A sum of squares for a Heisenberg magnet on a wheel with seven spokes

Site i has spin sᵢ and spin vector Sᵢ (ħ = 1). Enclose the lowest eigenvalue E₀ of
  H = S₁·S₂ + S₁·S₇ + 2S₁·S₈ + S₂·S₃ + 2S₂·S₈ + S₃·S₄ + 2S₃·S₈ + S₄·S₅ + 2S₄·S₈ + S₅·S₆ + 2S₅·S₈ + S₆·S₇ + 2S₆·S₈ + 2S₇·S₈, with all spins 1/2

Bounds are rounded outwards (lower ones down, upper ones up). Percentages come from the rounded numbers as printed.

The aim is to write the energy as a constant plus squares A†A, whose means cannot be negative. Write [i j] for 4Sᵢ·Sⱼ. For spins ½, [i j]² = 3 − 2[i j] and [i j][j k] + [j k][i j] = 2[i k]. H is unchanged by the site permutations (1 2 3 4 5 6 7) and (1 2)(3 7)(4 6). Average the ground state over the group that these generate, and write ≃ between operators that then have equal means. Let K = 4H ≃ 7[1 2] + 14[1 8], and take
  A₁ = 4 + [1 8] + [2 8] + [3 8] + [4 8] + [5 8] + [6 8] + [7 8]
    A₁² = 37 + 6[1 8] + 6[2 8] + 6[3 8] + 6[4 8] + 6[5 8] + 6[6 8] + 6[7 8] + 2[1 2] + 2[1 3] + 2[1 4] + 2[1 5] + 2[1 6] + 2[1 7] + 2[2 3] + 2[2 4] + 2[2 5] + 2[2 6] + 2[2 7] + 2[3 4] + 2[3 5] + 2[3 6] + 2[3 7] + 2[4 5] + 2[4 6] + 2[4 7] + 2[5 6] + 2[5 7] + 2[6 7] ≃ 37 + 42[1 8] + 14[1 2] + 14[1 3] + 14[1 4]
  A₂ = 7 − [1 5] − 3[2 5] − 3[3 5] + [4 5] + [5 6] − 2[5 7]
    A₂² = 124 − 16[1 5] − 60[2 5] − 60[3 5] + 12[4 5] + 12[5 6] − 36[5 7] + 6[1 2] + 6[1 3] − 2[1 4] − 2[1 6] + 4[1 7] + 18[2 3] − 6[2 4] − 6[2 6] + 12[2 7] − 6[3 4] − 6[3 6] + 12[3 7] + 2[4 6] − 4[4 7] − 4[6 7] ≃ 124 − 82[1 4] − 84[1 3] + 42[1 2]
Let W = 6A₁² + A₂², and compare it with the energy term by term:
operator | coefficient in W | in 18K
[1 2] | 6·14 + 42 = 126 | 126
[1 8] | 6·42 = 252 | 252
[1 3] | 6·14 − 84 = 0 | 0
[1 4] | 6·14 − 82 = 2 | 0
1 | 6·37 + 124 = 346 | 0
So 18K ≃ W − 346 − 2[1 4]. As ⟨W⟩ ≥ 0 and each bracket is −3 or 1, 4E₀ ≥ (−346 − 2)/18 = −58/3 ≥ −19.3334.

For an upper bound, take a + b − c + d, where a = (1,2)(3,4)(5,6)(7,8), b = (1,2)(3,8)(4,5)(6,7), c = (1,2)(3,4)(5,8)(6,7), d = (1,7)(2,8)(3,4)(5,6) are products of singlets (↑↓ − ↓↑)/√2. Between two of them, Sᵢ·Sⱼ is −3/4 or 3/4 times the overlap if their bonds link i to j in an odd or even number of steps, and otherwise 0. So
  ⟨a|H|a⟩ = (3/4)(−1 − 1 − 1 − 2) = −15/4
  ⟨a|b⟩ = 1/4, ⟨a|H|b⟩ = (3/16)(−1 − 1 − 2 − 1 + 2 − 1 − 2 − 1 + 2 − 2) = −21/16
  ⟨a|c⟩ = −1/2, ⟨a|H|c⟩ = (−3/8)(−1 − 1 − 1 − 2 − 1 + 2 − 2) = 9/4
  ⟨a|d⟩ = 1/2, ⟨a|H|d⟩ = (3/8)(−1 − 1 + 2 − 2 − 1 − 1 − 2) = −9/4
  ⟨b|H|b⟩ = (3/4)(−1 − 2 − 1 − 1) = −15/4
  ⟨b|c⟩ = −1/2, ⟨b|H|c⟩ = (−3/8)(−1 − 1 − 2 − 1 + 2 − 2 − 1) = 9/4
  ⟨b|d⟩ = 1/8, ⟨b|H|d⟩ = (3/32)(−1 − 1 + 2 + 1 − 2 − 1 − 2 − 1 + 2 − 1 − 2 − 1 + 2 − 2) = −21/32
  ⟨c|H|c⟩ = (3/4)(−1 − 1 − 2 − 1) = −15/4
  ⟨c|d⟩ = −1/4, ⟨c|H|d⟩ = (−3/16)(−1 − 1 + 2 − 2 − 1 − 1 − 2 − 1 + 2 − 2) = 21/16
  ⟨d|H|d⟩ = (3/4)(−1 − 2 − 1 − 1) = −15/4
and ⟨H⟩ = [−15/4 + 2·(−21/16) − 2·(9/4) + 2·(−9/4) − 15/4 − 2·(9/4) + 2·(−21/32) − 15/4 − 2·(21/16) − 15/4]/[1 + 2·(1/4) − 2·(−1/2) + 2·(1/2) + 1 − 2·(−1/2) + 2·(1/8) + 1 − 2·(−1/4) + 1] = −17/4 = −4.25.

Hence −4.8334 ≤ E₀ ≤ −4.25, a gap of 14% of the trial energy's depth below the spectrum's mean (at 0). Numerically (uncertified) E₀ ≈ −4.3552, so the lower bound has 82% of the slack.